A bulk donor with Weyl spin–orbit coupling, in a Zeeman field

In effective atomic units, H = ½p² + σ·p − ½σ_z − 1/r, with Pauli matrices σ. Enclose E, the lowest level with J_z = L_z + σ_z/2 = 3/2, in the 3D continuum.

Bounds are rounded outwards (lower ones down, upper ones up). Gaps and percentages come from the printed numbers.

Without the attraction, H₀ has the lowest band ½p² − √(p_x² + p_y² + (p_z − 0.5)²). At its minimum the spin lies along the field, and the energy is E₀ = −1²/2 − 0.5 = −1.

Absorbing the coupling into a matrix gauge field costs at most (1 + 1 + 1)/2, so the diamagnetic inequality gives E ≥ −0.5 − 1.5 − 0.5 = −2.5. Giving 0.165p² to the attraction puts its lowest level in this sector, n = 2, at −0.125/0.33. Then the band of H₀ − 0.165p² starts at −1²/1.34 − 0.5 = −167/134. Together, E ≥ −1.6251. From above, the trial function r e^(−λr) with nℓ, m, spin = 2p, 1, ↑ has ⟨H⟩ = 0.5λ² − 0.5λ − 0.5, and λ = 0.5 gives E ≤ −0.625.

To prove E ≥ ε, show that H − ε has no negative eigenvalue. For a share t of the kinetic energy, write H − ε = [t(p² + λ²)/2 − 1/r] + W. The bracket is diagonal in the Sturmians, which are Coulomb functions with the common exponent λ and ⟨1/r⟩ = 1, here times i^ℓ. Its entries are tλn − 1, with n = radial nodes + ℓ + 1, so only the first few are negative. If W ≥ 0, then W ≥ WP(PWP)⁻¹PW for any projector P (Aronszajn), and with P on a few Sturmians that leaves a finite matrix. For one function φ, with w = ⟨s, Wφ⟩ on each Sturmian s, the determinant changes sign, so that one negative eigenvalue is lifted, if ⟨φ, Wφ⟩ + Σw²/(tλn − 1) < 0. Sturmians left out of a table have w = 0.

Take t = 0.28, λ = 1.5 and ε = −1.51. Then the band of H₀ − 0.14p² starts at −1²/1.44 − 0.5 = −43/36. That is at least ε + tλ²/2 = −1.195, so W ≥ 0. For the single Sturmian φ with nℓ, m, spin = 2p, 1, ↑,
  Wφ = [2.16/r + 0.385 + σ·p − ½σ_z]φ.
The table has each operator's element between s and φ at λ = 1. By scaling, w is their sum with the weights 0.385/1.5 ≈ 0.25667, 1 and −0.5/1.5 ≈ −0.33333, plus 2.16 for s = φ.
s (nℓ, m, spin) | overlap | σ·p | σ_z | w | tλn − 1 | w²/(tλn − 1)
2p, 1, ↑ | 2 | 0 | 2 | 2.007 | −0.16 | −25.18
3p, 1, ↑ | −1 | 0 | −1 | 0.07666 | 0.26 | 0.02260
3d, 2, ↓ | 0 | −2 | 0 | −2.000 | 0.26 | 15.38
3d, 1, ↑ | 0 | 1 | 0 | 1.000 | 0.26 | 3.846
The last column and ⟨φ, Wφ⟩ = 2.007 add up to −3.9 < 0. That lifts the bracket's only negative entry, so E ≥ −1.51.

Now P takes all Sturmians with n ≤ N. The upper bound is Rayleigh–Ritz's in the same shells, with its own λ, and both are checked in interval arithmetic.
N | functions | λ | t | lower | upper | gap/binding | seconds, given λ
2 | 1 | 1.4 | 0.3 | −1.51 | −0.62 | 3.5 | 0.009
3 | 4 | 1.5 | 0.22 | −1.39 | −1.13 | 1.0 | 0.01
4 | 9 | 1.2 | 0.23 | −1.315 | −1.216 | 0.39 | 0.01
6 | 25 | 1.2 | 0.195 | −1.2624 | −1.2501 | 0.048 | 0.01
8 | 49 | 1.2 | 0.19 | −1.25495 | −1.25388 | 0.0042 | 0.01
11 | 100 | 1.2 | 0.19 | −1.254298 | −1.254273 | 9.8e-5 | 0.03
15 | 196 | 1.2 | 0.19 | −1.25428379 | −1.25428362 | 6.7e-7 | 0.05
The binding energy obeys 0.25428362 ≤ E₀ − E ≤ 0.25428379, and relative gaps use its lower end. The earlier lower bounds fall short of the best upper one by 490% (diamagnetic inequality), 146% (shared kinetic energy) and 101% (one-function projection).

Perturbation theory from −1/8 adds −0.5 at first order, and −2.5 (ℓ = 2) at second order. Its total, −3.13, is below the best lower bound by 738% of the binding energy.

Keeping only the lowest angular momenta, at N = 11 and the same λ, with t searched afresh:
max ℓ | its weight in ψ at N = 15 (uncertified) | lower | upper
1 | 0.3572 | −1.52 | −0.62
2 | 0.4129 | −1.37 | −1.166
3 | 0.1711 | −1.300 | −1.234
4 | 0.0465 | −1.2643 | −1.2499
5 | 0.0100 | −1.2560 | −1.25339

The best Ritz function's moments (uncertified), with the first trial's in brackets, are ⟨1/r⟩ ≈ 0.462 (0.250), ⟨r⟩ ≈ 2.63 (5.00), ⟨σ·p⟩ ≈ −1.20 (0) and ⟨σ_z⟩ ≈ 0.842 (1.00).

Other levels, bounded the same way:
sector | level | lower | upper | level − E ≥ | ≤
J_z = 1/2 | 1 | −1.75506 | −1.75505 | −0.50078 | −0.50076
J_z = −1/2 | 1 | −1.37328 | −1.37327 | −0.11900 | −0.11898
J_z = −3/2 | 1 | −1.14260 | −1.14259 | 0.11168 | 0.11170

Varying a factor on the coupling:
factor | E₀ | binding at least | at most
0.3 | −0.545 | 0.14014 | 0.14015
0.7 | −0.745 | 0.19672 | 0.19673
1 | −1 | 0.25428 | 0.25429
1.4 | −1.48 | 0.34021 | 0.34022